Certified bond orders and spin densities of a 10-site piece of the triangular lattice in the Hubbard model

The sites, with one orbital each, lie on a triangular grid:

       1   2   3
 4   5       6   7
       8   9  10

The 14 nearest-neighbour bonds are 1–2–3, 4–5, 6–7, 8–9–10, 1–5, 2–6, 3–6, 3–7, 5–8, 6–9, 6–10 and 7–10. The Hamiltonian is H = −t Σ hᵢⱼ + U Σ nᵢ↑nᵢ↓, where hᵢⱼ = Σσ (c†ᵢσ cⱼσ + h.c.) hops along a bond. Here t = 1 and U = 6, so energies are in units of t.

Consider the lowest state of this finite lattice model with 10 electrons and total spin S = Sᶻ = 1, or the equal mixture if there are several. We bound its expectation values of 12 local operators X, such as h₃₇, Sᶻ₄, n₄↑n₄↓ and S₄·S₅. A bond's order is ⟨hᵢⱼ⟩/2.

Bounds are rounded outwards (lower ones down, upper ones up, after a tiny safety margin that can shift even round values). Ratios and percentages come from the printed numbers.

The one-electron levels are −3.297, −1.819, −1.414, −0.438, 0, 0.297, 1.414, 1.461, 1.584 and 2.212, so 10 free electrons close a shell below a gap of 0.297. Site by site, the frontier orbitals are (0.50, 0, −0.50, 0, 0, 0, 0, −0.50, 0, 0.50) at 0 and (0.28, −0.26, 0.05, −0.60, 0.18, −0.25, 0.50, 0.28, −0.26, 0.05) at 0.297. A Lanczos vector of spin 1 over 44,100 determinants shows that the lowest triplet has ⟨H⟩ ≤ −4.6663, against −3.8323 for the best determinant found, a correlation energy of 0.8340. So that triplet's ⟨X⟩ lies between the least and greatest values over all moments that obey its ceiling on ⟨H⟩, make ⟨A†B⟩ a positive semidefinite matrix, and have ⟨A†Z⟩ = 0 for Z = Σnᵢ − 10 and the total Sᶻ − 1 and S⁺. They are also invariant under the symmetry (1↔8, 2↔9, 3↔10). A and B run over 1, cᵢσ, nᵢ, nᵢ↑nᵢ↓, cᵢ↑cᵢ↓ and the spins Sᵢ and the families below, together with adjoints, spin-rotated images and i ↔ j.

level | added | moments | ⟨H⟩ ≥ | room under the ceiling | room/correlation energy | seconds for all X
1 | nᵢ↓cᵢ↑ on the 10 sites | 519 | −6.1827 | 1.5164 | 182% | 4.6
2 | Sᶻᵢcⱼ↑ + S⁻ᵢcⱼ↓ on the 14 bonds | 1356 | −5.2511 | 0.5848 | 70% | 41
3 | Sᵢ×Sⱼ on the 14 bonds | 1506 | −5.2168 | 0.5505 | 66% | 58
4 | stationarity conditions, ⟨[H, A†B]⟩ = 0, true of any eigenstate, for A and B of the form cᵢ↑ or nᵢ↓cᵢ↑ | 1653 | −5.2128 | 0.5465 | 66% | 91

Each end of each interval on ⟨X⟩ has its own verified certificate.

X | free electrons | level 1 | level 2 | level 3 | level 4 | symmetry-averaged trial state
h₁₂ | 1.221 | [−0.31, 1.69] | [0.11, 1.43] | [0.135, 1.421] | [0.167, 1.388] | 0.769
h₁₅ | 0.990 | [−0.29, 1.41] | [0.08, 1.25] | [0.087, 1.244] | [0.126, 1.220] | 0.677
h₂₃ | 0.955 | [−0.37, 1.62] | [−0.06, 1.28] | [−0.027, 1.264] | [0.013, 1.240] | 0.555
h₃₆ | 0.853 | [−0.35, 1.33] | [−0.10, 1.15] | [−0.076, 1.136] | [−0.029, 1.108] | 0.230
h₃₇ | 0.971 | [−0.39, 1.38] | [−0.04, 1.24] | [−0.014, 1.229] | [0.015, 1.205] | 0.816
h₃₇ − h₃₆ | 0.118 | [−1.35, 1.41] | [−0.95, 1.11] | [−0.920, 1.085] | [−0.853, 0.993] | 0.586
Sᶻ₄ | 0.183 | [−0.31, 0.51] | [−0.31, 0.51] | [−0.309, 0.501] | [−0.306, 0.499] | 0.351
Sᶻ₅ | 0.016 | [−0.31, 0.51] | [−0.31, 0.46] | [−0.302, 0.454] | [−0.294, 0.438] | −0.174
n₄↑n₄↓ | 0.388 | [−0.01, 0.50] | [−0.01, 0.27] | [−0.001, 0.261] | [0.000, 0.219] | 0.032
n₆↑n₆↓ | 0.120 | [−0.01, 0.47] | [0.00, 0.31] | [0.000, 0.298] | [0.015, 0.229] | 0.091
S₃·S₆ | −0.064 | [−0.74, 0.74] | [−0.52, 0.23] | [−0.451, 0.221] | [−0.450, 0.219] | 0.095
S₄·S₅ | −0.159 | [−0.76, 0.76] | [−0.73, 0.25] | [−0.721, 0.241] | [−0.672, 0.239] | −0.392

Level 2 proves that the interaction lowers ⟨n₄↑n₄↓⟩. No level proves that ⟨h₃₇⟩ > ⟨h₃₆⟩, that the interaction lowers ⟨S₄·S₅⟩ or that the spin density on site 5 is negative, as in the trial state. Subtracting level 4's intervals of h₃₇ and h₃₆ would give [−1.093, 1.234], 1.26 times as wide as bounding the difference itself. Stationarity narrows the intervals by 0.4% for S₃·S₆ up to 28% for n₆↑n₆↓.

A worse trial state raises the ceiling. At level 3 the interval for h₃₆ then grows like this:

ceiling raised by | room | interval | width/√room
0 | 0.5505 | [−0.076, 1.136] | 1.6
0.6 | 1.1505 | [−0.268, 1.287] | 1.4
2 | 2.5505 | [−0.636, 1.406] | 1.3
8 | 8.5505 | [−1.413, 1.415] | 0.97

From the first row to the third, the width goes as the room to the power 0.34.